Smearing bounds for a quantum plasma of four species

Point charges Z fill space on a rigid background of charge density −3/(4πr_s³), with Coulomb forces, in Hartree units. We bound the ground-state energy per particle, ε, at r_s = 0.04, 0.3, 1.5 and 6.

Species | Fixed share | Z | Mass | Statistics
A | 0.5 | 1 | 1 | Fermi, two flavours
B | 0.2 | 3 | 3 | Bose
C | 0.2 | 4 | 4 | Fermi, two flavours
D | 0.1 | 5 | 8 | Bose

Bounds are rounded outwards (lower ones down, upper ones up) unless marked ≈, and each species' trial energy is rounded up. Gaps come from the printed numbers.

Following Lieb and Narnhofer, smear each charge over a radius R, with a share Q(y) of it within yR. By Newton's theorem that lowers the repulsion, and with the self-energies Z²α/R added the electrostatic energy is positive. Here α = (1 + ∫₀¹Q²/y² dy)/2. The background costs ZβR²/(2r_s³) more, with β = ∫₀¹y² dQ. The best R = r_s∛(Zα/β) bounds the potential energy by −cZ^(5/3)/r_s, where c = (3/2)∛(α²β).

(a) The density ∝ y(1 + 2y) has Q = (5/13)y⁴ + (8/13)y⁵, so Q²/y² = (25/169)y⁶ + (80/169)y⁷ + (64/169)y⁸. Then 2α = 1 + 25/1183 + 10/169 + 64/1521 = 11950/10647, and β = 10/39 + 40/91 = 190/273. So ∛(α/β) = 0.9308 and c ≤ 0.9045.

(b) The density ∝ y(1 + 4y²) has Q = (3/11)y⁴ + (8/11)y⁶, so Q²/y² = (9/121)y⁶ + (48/121)y⁸ + (64/121)y¹⁰. Then 2α = 1 + 9/847 + 16/363 + 64/1331 = 30824/27951, and β = 2/11 + 6/11 = 8/11. So ∛(α/β) = 0.9118 and c ≤ 0.9071.

(c) The density ∝ (1 + 5y²)(1 − y⁴)/y has Q = (12/23)y² + (30/23)y⁴ − (4/23)y⁶ − (15/23)y⁸, so Q²/y² = (144/529)y² + (720/529)y⁴ + (804/529)y⁶ − (600/529)y⁸ − (884/529)y¹⁰ + (120/529)y¹² + (225/529)y¹⁴. Then 2α = 1 + 48/529 + 144/529 + 804/3703 − 200/1587 − 884/5819 + 120/6877 + 15/529 = 2141312/1588587, and β = 6/23 + 20/23 − 3/23 − 12/23 = 11/23. So ∛(α/β) = 1.121 and c ≤ 0.9018.

The uniform ball has α = β = 3/5 and c = 9/10, the best of these. Here ⟨Z^(5/3)⟩ = 0.5 + 0.2 × 6.24025 + 0.2 × 10.0794 + 0.1 × 14.6201 = 5.22594, which one radius for all would raise to ∛(⟨Z²⟩²⟨Z⟩) = ∛(8² × 2.4) = 5.35546. Ideal Fermi seas bound the kinetic energy by (0.5 × 0.388313 + 0.2 × 0.0527022)/r_s² ≈ 0.204697/r_s². From above, fermions take the best of a Fermi sea, a polarized one and a polarized determinant of Gaussians on a bcc lattice while bosons take a Bogoliubov state or a bcc crystal of Gaussians. The species are either mixed but independent, or apart in neutral domains, and the table has each one's energy per particle.

r_s | 0.04 | 0.3 | 1.5 | 6
ε ≥, uniform balls of one radius | 7.4 | −13.80 | −3.123 | −0.7977
ε ≥, (a) | 9.7 | −13.49 | −3.061 | −0.7822
ε ≥, (b) | 9.4 | −13.53 | −3.070 | −0.7844
ε ≥, (c) | 10.1 | −13.44 | −3.051 | −0.7798
ε ≥, uniform balls with R ∝ ∛Z | 10.3 | −13.41 | −3.045 | −0.7783
A mixed | 236.0 (sea) | 3.41 (sea) | −0.008 (sea) | −0.0423 (crystal)
B mixed | −31.4 (Bogoliubov) | −7.17 (crystal) | −1.939 (crystal) | −0.5359 (crystal)
C mixed | −48.5 (polarized) | −15.60 (crystal) | −3.701 (crystal) | −0.9845 (crystal)
D mixed | −126.5 (crystal) | −22.58 (crystal) | −4.881 (crystal) | −1.2558 (crystal)
ε ≤, mixed | 89.4 | −5.10 | −1.620 | −0.4508
A apart | 679.2 (sea) | 10.76 (sea) | 0.186 (sea) | −0.0474 (polarized)
B apart | −48.0 (Bogoliubov) | −9.56 (crystal) | −2.909 (crystal) | −0.8297 (crystal)
C apart | −46.9 (sea) | −20.98 (crystal) | −5.201 (crystal) | −1.4025 (crystal)
D apart | −179.3 (crystal) | −36.43 (crystal) | −8.086 (crystal) | −2.1023 (crystal)
ε ≤, apart | 302.7 | −4.37 | −2.337 | −0.6803
best gap/(0.9⟨Z^(5/3)⟩/r_s) | 67% | 53% | 23% | 13%

With each species in its own neutral domain, the kinetic bound becomes 0.574400/r_s², so ε ≥ 241.4 at r_s = 0.04. That exceeds the upper bound, so there they don't separate in that way.